Weighted clusters for the spin-1/2 Heisenberg model in a field on the bond-decorated square-octagon lattice, J = (1, 1), h = 0.5

Spins 1/2 sit on the infinite square-octagon lattice with an extra site on every bond. Its 2D cell has ten sites (A1 to A4, B1 to B4, C1, C2), and C1(0,1) is C1 shifted by (0,1) cells. Each cell's twelve bonds form two symmetry classes:
class 1, J₁ = 1: A1–B1, A1–B2, A2–B1, A2–B3, A3–B3, A3–B4, A4–B2, A4–B4 (making octagons)
class 2, J₂ = 1: A1–C1, A2–C2, A3–C1(0,1), A4–C2(1,0) (making three-site paths)
H = Σ J Sᵢ·Sⱼ − h Σ Sᶻᵢ counts each bond once, with h = 0.5 and ħ = 1. Bound the ground-state energy per site, e.

Bounds are rounded outwards (lower ones down, upper ones up), and the levels in the term-by-term sum down. Unless stated otherwise, gaps and percentages come from the printed numbers.

Let c₁, c₂ be the means of ⟨S·S⟩ over each class and m(A), m(B), m(C) those of ⟨Sᶻ⟩ over each letter's sites. Then e = 0.8 c₁ + 0.4 c₂ − 0.2 m(A) − 0.2 m(B) − 0.1 m(C). Let each bond take the field (1/6)|J| from an A site, 0.25 |J| from a B site and 0.25 |J| from a C site. One bond splits by its total Sᶻ, with levels −0.25 ± √(0.5² + (1/24)²), 1/24, 11/24. Term by term, e ≥ −(6/5) × 0.7518 > −0.9022.

Any state bounds e from above. These repeat a unit along the given cell vectors, perhaps with commuting or disjoint gates on top, so that interval arithmetic can evaluate them on the infinite lattice.
optimized unit | repeated by | e ≤
ten unentangled spins | (1,0) (0,1) | −0.35 + 10⁻⁶
ten spins with 12 commuting gates exp(−iθSᶻSᶻ), one a bond, in local axes | (1,0) (0,1) | −0.4911
two 10-site clusters | (1,1) (1,−1) | −0.4900
two 10-site clusters joined by four 4-site gates | (1,1) (1,−1) | −0.5120

For Anderson's cluster bound, spread one cell's total couplings, 8 for c₁, 4 for c₂, −2 for m(A), −2 for m(B) and −1 for m(C), over the matching terms in a cluster, to make an operator W. Averaged over its symmetry copies, ⟨W⟩ = 10e in the ground state, so e ≥ λ/10 for its lowest eigenvalue λ. The weights can be tuned, and other terms added with weights that cancel over equivalent places, since neither changes that average. These are six of 47 clusters tried with tuned weights, each the best trade-off of bound and simplicity in its size range, except V, picked as a weaker contrast:
I, a class-1 bond with its three neighbours: A1, B1, B2, C1, A2
II, A1 with its three neighbours and three further sites: A1, C1, A3(0,−1), B1, B2, A2, A4
III, A1 with its three neighbours and five further sites: A1, C1, A3(0,−1), B1, B2, A2, A4, B3(0,−1), B4(0,−1)
IV, B1 with its two neighbours and nine further sites: B1, A1, A2, B2, B3, A3, A4, B4, C1, C2, A3(0,−1), A4(−1,0)
V, a class-1 octagon with its four neighbours: A1, B1, A2, B3, A3, B4, A4, B2, C1, C2, C1(0,1), C2(1,0)
VI, B1 with its two neighbours and eleven further sites: B1, A1, A2, B2, B3, A3, A4, B4, C1, C2, A3(0,−1), A4(−1,0), C1(0,1), C2(1,0)

The table has certified lower bounds on e, with the number of free weights in brackets. The gap is from a row's best bound to the best trial state's energy, relative to that energy's magnitude, 0.5120.
cluster | sites | bonds by class | equal weights | tuned weights | added pair terms | added three-site terms | gap | seconds
I | 5 | 3+1 | −0.6168 | −0.5568 (4) | −0.5561 (10) | −0.5561 (17) | 8.6% | 0.2
II | 7 | 4+2 | −0.5805 | −0.5320 (4) | −0.5315 (8) | −0.5307 (10) | 3.7% | 0.5
III | 9 | 6+2 | −0.5703 | −0.5278 (6) | −0.5262 (18) | −0.5256 (55) | 2.7% | 2
IV | 12 | 8+4 | −0.5512 | −0.5226 (8) | −0.5199 (42) | not run | 1.5% | 4
V | 12 | 8+4 | −0.5437 | none free | none free | none free | 6.2% | 0.6
VI | 14 | 8+6 | −0.5467 | −0.5205 (10) | −0.5189 (66) | not run | 1.3% | 34
On VI, tuned weights close 76% of the gap from −0.5467 and added pair terms 4.6%. The 9 sites of III beat the 12 of V by 0.0181.

Number the sites of IV from 1 to 12. Each row's terms share its weight evenly.
for | terms | equal weight | mean in a ground state of that W | tuned weight
c₁ | 1–2, 1–3 | 2 | −0.419 | 4.11
c₁ | 2–4, 3–5 | 2 | −0.399 | 2.76
c₁ | 4–7, 5–6 | 2 | −0.462 | 0.94
c₁ | 6–8, 7–8 | 2 | −0.440 | 0.19
c₂ | 2–9, 3–10 | 2 | −0.268 | 2.97
c₂ | 9–11, 10–12 | 2 | −0.652 | 1.03
m(A) | 2, 3 | −2/3 | −0.247 | −1.26
m(A) | 6, 7 | −2/3 | −0.235 | −0.36
m(A) | 11, 12 | −2/3 | −0.214 | −0.38
m(B) | 1 | −0.5 | 0.267 | −1.08
m(B) | 4, 5 | −1 | 0.254 | −0.87
m(B) | 8 | −0.5 | 0.245 | −0.05
m(C) | 9, 10 | −1 | 0.185 | −1
Equal weights let c₂ be −0.652 on 9–11 but −0.268 on the equivalent 2–9. Tuning gives these two terms the weights 0.52 and 1.5, and both means become −0.403 in a mixture of the tuned W's lowest states. For total Sᶻ = −2, −1, 0, 1, 2, W's lowest levels are −4.1933, −5.0669, −5.2267, −5.2254, −5.1475, and no other sector goes below the least of them. With these rounded weights, interval Cholesky factorization proves W ≥ −5.2267, so e ≥ −0.5227. The table's −0.5226 comes from a separate certificate, with the weights tuned to seven decimals.

That optimum still tells apart operators that the lattice makes equivalent. Added terms equalize the sets (a), (b) and (c) in turn, each the best of up to four tried, using five of the 34 further free weights.
set | added terms | mean just before its turn | weight
(a) | SˣSˣ + SʸSʸ on 2–12, 3–11 | 0.080 | −0.31
(a) | SˣSˣ + SʸSʸ on 6–12, 7–11 | 0.157 | 0.31
(b) | SˣSˣ + SʸSʸ on 1–6, 1–7 | −0.077 | −0.06
(b) | SˣSˣ + SʸSʸ on 2–5, 3–4 | −0.073 | −0.07
(b) | SˣSˣ + SʸSʸ on 2–8, 3–8 | −0.054 | 0.15
(b) | SˣSˣ + SʸSʸ on 4–6, 5–7 | −0.073 | −0.02
(c) | Sᶻ₁Sᶻ₁₁, Sᶻ₁Sᶻ₁₂ | −0.080 | 0.35
(c) | Sᶻ₄Sᶻ₁₁, Sᶻ₅Sᶻ₁₂ | −0.090 | −0.35
The 13 earlier weights are now 4.23, 2.83, 0.87, 0.07, 2.99, 1.01, −1.16, −0.42, −0.42, −1.09, −0.86, −0.05, −1. With this rounding, W ≥ −5.2039, so e ≥ −0.5204, a gain of 0.0023. With unrounded weights, the three steps bring 84.5%, 7.1% and 8.4% of the gain. The table's −0.5199 comes from a separate certificate, with all 42 free weights tuned to seven decimals.

The best lower bound is the table's entry for VI with added pair terms, whose certificate isn't printed. So −0.5189 ≤ e ≤ −0.5120, which is 0.1620 to 0.1689 below the unentangled state's −0.35. Diagonalizing 10 sites with periods (1,0) (0,1) gives an uncertified −0.5226, which the lower bound rules out for the infinite lattice.
uncertified mean | optimum of cluster VI | best trial state | difference × coefficient in e
c₁ | −0.3880 | −0.3911 | −0.0025
c₂ | −0.3969 | −0.3730 | 0.0096
m(A) | −0.2282 | −0.2940 | 0.0132
m(B) | 0.3188 | 0.3578 | −0.0078
m(C) | 0.3156 | 0.3725 | −0.0057
The last column adds up to 0.0068, which differs from cluster VI's gap of 0.0069 owing to rounding.

Retuning cluster IV, without added terms, at other values of h gives these bounds, beside some of its uncertified means:
h | e ≥ | m(A) | m(B) | m(C)
0.1 | −0.4878 | −0.14 | 0.20 | 0.19
0.3 | −0.5038 | −0.19 | 0.28 | 0.27
0.7 | −0.5433 | −0.17 | 0.30 | 0.29
0.9 | −0.5668 | −0.13 | 0.30 | 0.29
1.3 | −0.6212 | −0.05 | 0.31 | 0.29
Used as a trial state at another h, the original ground state has energy e + (−0.4 m(A) − 0.4 m(B) − 0.2 m(C))(h − 0.5), which can't be below that row's bound. Since e ≤ −0.5120, h = 1.3 gives 0.4 m(A) + 0.4 m(B) + 0.2 m(C) ≤ (−0.6212 + 0.5120)/(−0.8) ≤ 0.137 and h = 0.1 gives 0.4 m(A) + 0.4 m(B) + 0.2 m(C) ≥ (−0.4878 + 0.5120)/0.4 ≥ 0.060.